A lower bound on the ²P° energy of Mo³³⁺, starting from three moments of the distance between electrons

In Mo³³⁺, N = 9 electrons move around a fixed nucleus of charge Z = 42. In atomic units their nonrelativistic Hamiltonian is H = Σ h_i + Σ 1/r_ij, with h = −½∇² − Z/r and the second sum over the 36 pairs. We bound E, the lowest energy with total spin S = 1/2, orbital angular momentum L = 1 and odd parity, in the continuum and not just in a basis set. H conserves those and the z components of S and L, so we fix them all. States and levels of H always mean those of this sector. Working is shown rounded, but the final bounds have been verified in interval arithmetic from the exact integrals. Bounds on E are rounded outwards, and the windows between them come from the printed numbers. Some other working uses unrounded values, so its last digits may not match, and a number printed as zero may only be small.

Shells and pairs
The levels of h are −Z²/2n², which is −882 for the K shell (1s) and −220.5 for the L shell (2s and 2p). Call everything orthogonal to them external, or X. There h ≥ −Z²/18 = −98.0. The lowest occupation of the shells is K²L⁷, with a one-electron energy of −(15/8)Z² = −3307.5. Its only ²P° term comes from the configuration 1s² 2s² 2p⁵.

The mean of any function of r₁₂ in a pair state is a combination of the direct and exchange radial integrals F^k and G^k of its k-th Legendre component. For Z = 1 these are:
integral | r₁₂ | 1/r₁₂ | 1/r₁₂²
F⁰(1s,1s) | 35/16 | 5/8 | 2/3
F⁰(1s,2s) | 1007/162 | 17/81 | 0.09007
G⁰(1s,2s) | −896/19683 | 16/729 | 512/10935
F⁰(1s,2p) | 2549/486 | 59/243 | 0.08833
G¹(1s,2p) | −896/2187 | 112/2187 | 256/3645
F⁰(2s,2s) | 2167/256 | 77/512 | 4/105
F⁰(2s,2p) | 2001/256 | 83/512 | 17/420
G¹(2s,2p) | −837/256 | 45/512 | 3/56
F⁰(2p,2p) | 1815/256 | 93/512 | 11/210
F²(2p,2p) | −165/256 | 45/512 | 2/21

They scale as 1/Z, Z and Z². Here are the pair states at Z = 42, with the mean number of pairs that the ²P° term has in each.
pair | number | integrals | ⟨r₁₂⟩ | ⟨1/r₁₂⟩ | ⟨1/r₁₂²⟩
1s² ¹S | 1 | F⁰ | 0.05208 | 26.25 | 1176
1s2s ¹S | 1 | F⁰ + G⁰ | 0.1469 | 9.737 | 241.5
1s2s ³S | 3 | F⁰ − G⁰ | 0.1491 | 7.893 | 76.28
1s2p ¹P° | 5/2 | F⁰ + (1/3)G¹ | 0.1216 | 10.91 | 197.1
1s2p ³P° | 15/2 | F⁰ − (1/3)G¹ | 0.1281 | 9.481 | 114.5
2s² ¹S | 1 | F⁰ | 0.2015 | 6.316 | 67.20
2s2p ¹P° | 5/2 | F⁰ + (1/3)G¹ | 0.1602 | 8.039 | 102.9
2s2p ³P° | 15/2 | F⁰ − (1/3)G¹ | 0.2121 | 5.578 | 39.90
2p² ¹S | 2/3 | F⁰ + (2/5)F² | 0.1627 | 9.105 | 159.6
2p² ³P | 6 | F⁰ − (1/5)F² | 0.1719 | 6.891 | 58.80
2p² ¹D | 10/3 | F⁰ + (1/25)F² | 0.1682 | 7.777 | 99.12
The pairs 2s² ¹S and 2p² ¹S have the same symmetry. The element between them, −G¹(2s,2p)/√3, is 0.04494 for r₁₂ and −2.131 for 1/r₁₂.

The upper bound
Summed over the pairs, the repulsion is 26.25 + 9.737 + 3·7.893 + (5/2)·10.91 + (15/2)·9.481 + 6.316 + (5/2)·8.039 + (15/2)·5.578 + (2/3)·9.105 + 6·6.891 + (10/3)·7.777 = 299.6, so the hydrogenic state has the energy −3007.9. With Z − q in place of Z in its orbitals, it has −(15/8)(Z² − q²) + 7.134(Z − q). That is least at q = 1.90, and gives E ≤ −3014.6. Hydrogenic orbitals with the separate charges 41.6 for 1s, 39.9 for 2s and 38.4 for 2p, made orthogonal in order of n, give E ≤ −3018.2.

A first lower bound
Bazley's inequality says that 1/r₁₂ ≥ Π(Π r₁₂ Π)⁻¹Π for any projector Π on pair states. For each pair we may choose Π according to where the other electrons are, since that commutes with everything that acts on the pair. Take Π to project on the KK, KL or LL pair states, whichever makes the number of K electrons 2. The resulting Hamiltonian conserves the occupation of the shells. With two K electrons, each pair within the K and L shells keeps a repulsion of 1/⟨r₁₂⟩. The exception is 2s² ¹S with 2p² ¹S, whose 2 × 2 matrix has to be inverted. That gives them 5.287 and 6.551, with −1.461 between them. All other pairs keep nothing.

In K²L⁷ the repulsion kept is 19.20 + 6.807 + 3·6.708 + (5/2)·8.222 + (15/2)·7.805 + 5.287 + (5/2)·6.244 + (15/2)·4.716 + (2/3)·6.551 + 6·5.818 + (10/3)·5.946 = 240.6, which gives an energy of −3066.9. In K²L⁶X, the K and L electrons must have spin 0 or 1. Of such terms, 1s² 2s² 2p⁴ ³P keeps the least repulsion, 19.20 + 6.807 + 3·6.708 + 2·8.222 + 6·7.805 + 5.287 + 2·6.244 + 6·4.716 + (1/3)·6.551 + 4·5.818 + (5/3)·5.946 = 190.8. In the same way, each other occupation that occurs in the sector has a floor under its energy.
occupation | one-electron energy ≥ | lowest term | repulsion kept | floor
K²L⁶X | −3185.0 | 1s² 2s² 2p⁴ ³P | 190.8 | −2994.2
K²L⁵X² | −3062.5 | 1s² 2s² 2p³ ⁴S° | 146.9 | −2915.6
KL⁷X | −2523.5 | – | 0 | −2523.5
KL⁶X² | −2401.0 | – | 0 | −2401.0
L⁸X | −1862.0 | – | 0 | −1862.0
L⁷X² | −1739.5 | – | 0 | −1739.5
Of the remaining occupations that symmetry doesn't rule out, K²L⁴X³ has the lowest floor, −2830.8.
Every floor is higher, so E ≥ −3067.0.

Spending the spare energy
The other occupations have energy to spare, and we can trade it for more repulsion in the lowest one. Write V = 1/r₁₂, W = Π(Π r₁₂ Π)⁻¹Π and Q = 1 − Π. Bazley's inequality loses Δ = ΠVΠ − W. For any operator Y, expanding (1 − r₁₂Y)†V(1 − r₁₂Y) ≥ 0 gives V ≥ Y + Y† − Y†r₁₂Y. With Y = (1 − τ)W + τVΠ, that is V ≥ ΠVΠ − (1 − τ)²Δ + τ(QVΠ + ΠVQ). The last term takes the pair out of Π, and we remove it by completing a square with any κ > 0:
V ≥ ΠVΠ − (1 − τ)²Δ − τ²σ²/κ − κQ, where σ² = ΠV²Π − (ΠVΠ)².
The best τ is Δκ/(Δκ + σ²), which recovers τΔ. In return, a pair that is outside Π now attracts with strength κ. We use this only where the other electrons' shells are those of K²L⁷ less a pair in Π, with its own κ and τ for KK, KL and LL pairs, and keep Bazley's inequality elsewhere.

For example, 1s2p ³P° has Δ = 9.481 − 1/0.1281 = 1.68 and σ² = 114.5 − 9.481² = 24.6. For small κ a class of pairs recovers about κΔ²/σ². Q can be divided as well. Let a pair with both electrons external pay κ′ in place of κ. If σ′² is the share of σ² that comes from such states, then σ²/κ becomes (σ² − σ′²)/κ + σ′²/κ′. Finding σ′² takes further exact integrals, beyond the three moments. Summed over the pairs:
pairs | Δ | σ² | σ′² | Δ²/σ²
KK | 7.05 | 487 | 338 | 0.10
KL | 25.8 | 568 | 211 | 1.2
LL | 26.2 | 429 | 245 | 1.6

Each other occupation pays for every pair whose removal leaves the same shells as removing a pair from K²L⁷. Its spare energy, the height of its floor above −3066.9, has to cover both that payment and the gain in the bound.
occupation | spare energy | payment
K²L⁶X | 72.8 | 2κ_KL + 6κ_LL
K²L⁵X² | 151.3 | κ′_LL
KL⁷X | 543.4 | κ_KK + 7κ_KL
KL⁶X² | 665.9 | κ′_KL
L⁸X | 1205 | 8κ_KK
L⁷X² | 1327 | κ′_KK

The occupation with the least to spare for each payment is K²L⁶X. A unit of its spare energy buys at first 1.2/2 = 0.59 from KL pairs or 1.6/6 = 0.27 from LL pairs, if κ′ = κ. It pays nothing for KK pairs, so only the other occupations limit κ_KK. We optimize the prices in several forms, to two digits, and note which occupation has the least left over.
form | κ_KK | κ_KL | κ_LL | κ′_KK | κ′_KL | κ′_LL | least left over | gain
all equal | 7.2 | 7.2 | 7.2 | 7.2 | 7.2 | 7.2 | K²L⁶X | 15.0
only KK pairs | 150 | 0 | 0 | 150 | 0 | 0 | L⁸X | 4.8
only KK and KL pairs | 140 | 27 | 0 | 140 | 27 | 0 | K²L⁶X | 18.8
only KK and LL pairs | 140 | 0 | 9.7 | 140 | 0 | 9.7 | K²L⁶X | 14.5
κ′ = κ in each class | 140 | 17 | 3.1 | 140 | 17 | 3.1 | K²L⁶X | 20.1
all free | 140 | 12 | 3.6 | 1300 | 630 | 120 | K²L⁶X | 26.5

The proof
KK pairs: σ²/κ is 149/140 + 338/1300 = 1.32, so take τ = 0.84 ≈ 7.05/(7.05 + 1.32). The loss is 0.16²·7.05 + 0.84²·1.32 = 1.11.
KL pairs: σ²/κ is 358/12 + 211/630 = 30.1, so take τ = 0.46 ≈ 25.8/(25.8 + 30.1). The loss is 0.54²·25.8 + 0.46²·30.1 = 13.9.
LL pairs: σ²/κ is 184/3.6 + 245/120 = 53.3, so take τ = 0.33 ≈ 26.2/(26.2 + 53.3). The loss is 0.67²·26.2 + 0.33²·53.3 = 17.6.
So K²L⁷ keeps a repulsion of 299.6 − 32.5 = 267.1, for an energy of −3040.4. After paying, the lowest other floors are −2994.2 − 2·12 − 6·3.6 = −3039.8 for K²L⁶X, −1739.5 − 1300 = −3039.5 for L⁷X² and −2915.6 − 120 = −3035.6 for K²L⁵X².

Result
−3040.5 ≤ E ≤ −3018.2. The window of 22.3 is 7.4% of the hydrogenic state's repulsion, where Bazley's inequality alone left 48.8.